The lowest energy per electron in the attractive Hubbard model on the star lattice

Spin-½ electrons move on an infinite two-dimensional lattice with sites A, B, C, D, E and F in each cell. Each cell's bonds, with the far end's cell offset in brackets, are of two types:
  α (in triangles): A–B, A–C, B–C, D–E, D–F, E–F
  β (between triangles): A–D, E–B(1,0), F–C(0,1)
Each site has three bonds.

  H = −Σ_bonds t T_ij + Σ_sites U d_i,

with T_ij = Σ_σ (c†_iσ c_jσ + h.c.), n_i = n_i↑ + n_i↓ and d_i = n_i↑ n_i↓. Here t = 1 and U = −1. What is the least x = x_c for which H + xN ≥ 0 at every electron number N? Then −x_c is the infimum of the energy per electron.

Bounds are rounded outwards (lower ones down, upper ones up), and Lanczos's values of Δ up. Percentages come from the printed bounds.

A lower bound on x_c. A pair of energy Δ shows that x_c ≥ −Δ/2. At wave vector k the one-electron levels solve ε⁶ − 9ε⁴ + 4ε³ + (18 − 2 cos k₁ − 2 cos k₂ − 2 cos(k₁ − k₂))ε² − (12 − 4 cos k₁ − 4 cos k₂ − 4 cos(k₁ − k₂))ε = 0. Apply c†_A↑ c†_A↓ + c†_B↑ c†_B↓ + c†_C↑ c†_C↓ + c†_D↑ c†_D↓ + c†_E↑ c†_E↓ + c†_F↑ c†_F↓, summed over the cells R with phase exp(ik·R) at k = (0, 0), to the empty lattice. Lanczos's recursion from this state has the diagonal elements −1, −4/3, −8/21, −298/161, 8/1357 and squared couplings 12, 56/9, 276/49, 3304/529. Two vectors give Δ = −7/6 − √(1/36 + 12) ≤ −4.6347, and further ones −5.3468, −5.6073 and −5.7333.
A larger basis has every configuration, up to translation, that H reaches in a few steps from a pair within one site. With 132 of them, the lowest Δ is about −5.738 at k = (0, 0), −5.676 at (0, π/2), −5.563 at (0, π), −5.656 at (π/3, −π/3), −5.710 at (π/3, π/3), −5.455 at (2π/3, −2π/3) and −5.632 at (2π/3, 2π/3). At k = (0, 0) the proved bounds are:
steps | configurations | x_c is at least
1 | 24 | 2.3752
2 | 48 | 2.6816
3 | 84 | 2.8153
4 | 132 | 2.8691
6 | 288 | 2.9350
9 | 612 | 2.9692
11 | 888 | 2.9806
One electron at k = (0, 0) has energy at most −3.0000, so x_c ≥ 3, which is better.

An upper bound. Spread the terms of one cell of H + xN over equivalent places in a cluster operator h, or in several (I, II, …). The whole is then a positive sum of symmetric copies of these, so if the empty state is lowest in each, it is an exact ground state. The table has the least x for which this was proved, with each type of term's total shared equally and with the shares optimized. In equal sharing, each of several clusters counts once for every symmetric copy that it has per cell. All sites are equivalent. Sites are named by position, so B10 is site B of cell (1,0).
row | sites | bonds | equal weights | optimized | excess over 3 | seconds
(a) | A00 B00; A00 D00 | 1α; 1β | 3.261 | 3.261 | 8.7% | <0.1
(b) | A00 B00 D00 | 1α 1β | 3.577 | 3.180 | 6.0% | <0.1
(c) | A00 B00 C00 D00 | 3α 1β | 3.338 | 3.138 | 4.6% | <0.1
(d) | A00 D00 E00 F00 C01 | 3α 2β | 3.785 | 3.113 | 3.8% | 0.1
(e) | A00 B00 C00 D00 E00 F00 | 6α 1β | 3.907 | 3.096 | 3.2% | 0.2
(f) | A00 D00 E00 F00 C01 B10 | 3α 3β | 4.396 | 3.096 | 3.2% | 0.2
(g) | A00 B00 C00 D00 E00 F00 C01 | 6α 2β | 3.381 | 3.084 | 2.8% | 0.8
(h) | A00 B00 C00 D00 E00 F00 C01 B10 | 6α 3β | 3.494 | 3.075 | 2.5% | 3

Row (a), with sites numbered from 1 as listed, has bonds α 12 in I and β 12 in II. At x = 3.27, take
  h on I = −6 T_12 − 4(d_1 + d_2)/2 + 13.08(n_1 + n_2)/2.
  h on II = −3 T_12 − 2(d_1 + d_2)/2 + 6.54(n_1 + n_2)/2.
With 1, 2, … electrons the lowest levels are all positive: about 0.54, 0.04, 11.62, 22.16 on I; 0.27, 0.02, 5.81, 11.08 on II. So x_c ≤ 3.27. The table's 3.261 has a separate certificate, not shown, with less rounded coefficients.

Row (b) has bonds α 12, β 13. At x = 3.18, take
  h = −6 T_12 − 3 T_13 − 4.077 d_1 − 1.999 d_2 + 0.076 d_3 + 10.078 n_1 + 6.359 n_2 + 2.643 n_3.
The levels are all positive: about 0.30, 0.002, 3.46, 6.74, 20.34, 32.16. So x_c ≤ 3.18.

Row (c) has bonds α 12 13 23, β 14. At x = 3.14, take
  h = −5.963(T_12 + T_13)/2 − 0.037 T_23 − 3 T_14 − 3.805 d_1 − 1.476(d_2 + d_3)/2 − 0.719 d_4 + 9.786 n_1 + 6.052(n_2 + n_3)/2 + 3.002 n_4.
The levels are all positive: about 0.20, 0.008, 2.81, 5.20, 8.04, 10.43, 22.06, 31.68. So x_c ≤ 3.14. The table's 3.138 has a separate certificate.

Row (e) has bonds α 12 13 23 45 46 56, β 14. At x = 3.1, take
  h = −6.568(T_12 + T_13 + T_45 + T_46)/4 + 0.568(T_23 + T_56)/2 − 3 T_14 − 4.888(d_1 + d_4)/2 − 1.112(d_2 + d_3 + d_5 + d_6)/4 + 13.302(n_1 + n_4)/2 + 5.298(n_2 + n_3 + n_5 + n_6)/4.
The levels are all positive: about 0.09, 0.009, 0.92, 1.71, 2.67, 3.45, 4.42, 5.21, 9.92, 14.07, 23.19, 31.20. So x_c ≤ 3.1. The table's 3.096 has a separate certificate.

Row (h) is best, and equal weights reach only 3.261. Result: 3 ≤ x_c ≤ 3.075. So no larger complex can lie more than 0.075 per electron below the best of the trial states. The upper bound comes from row (h), by a separate certificate that is not shown.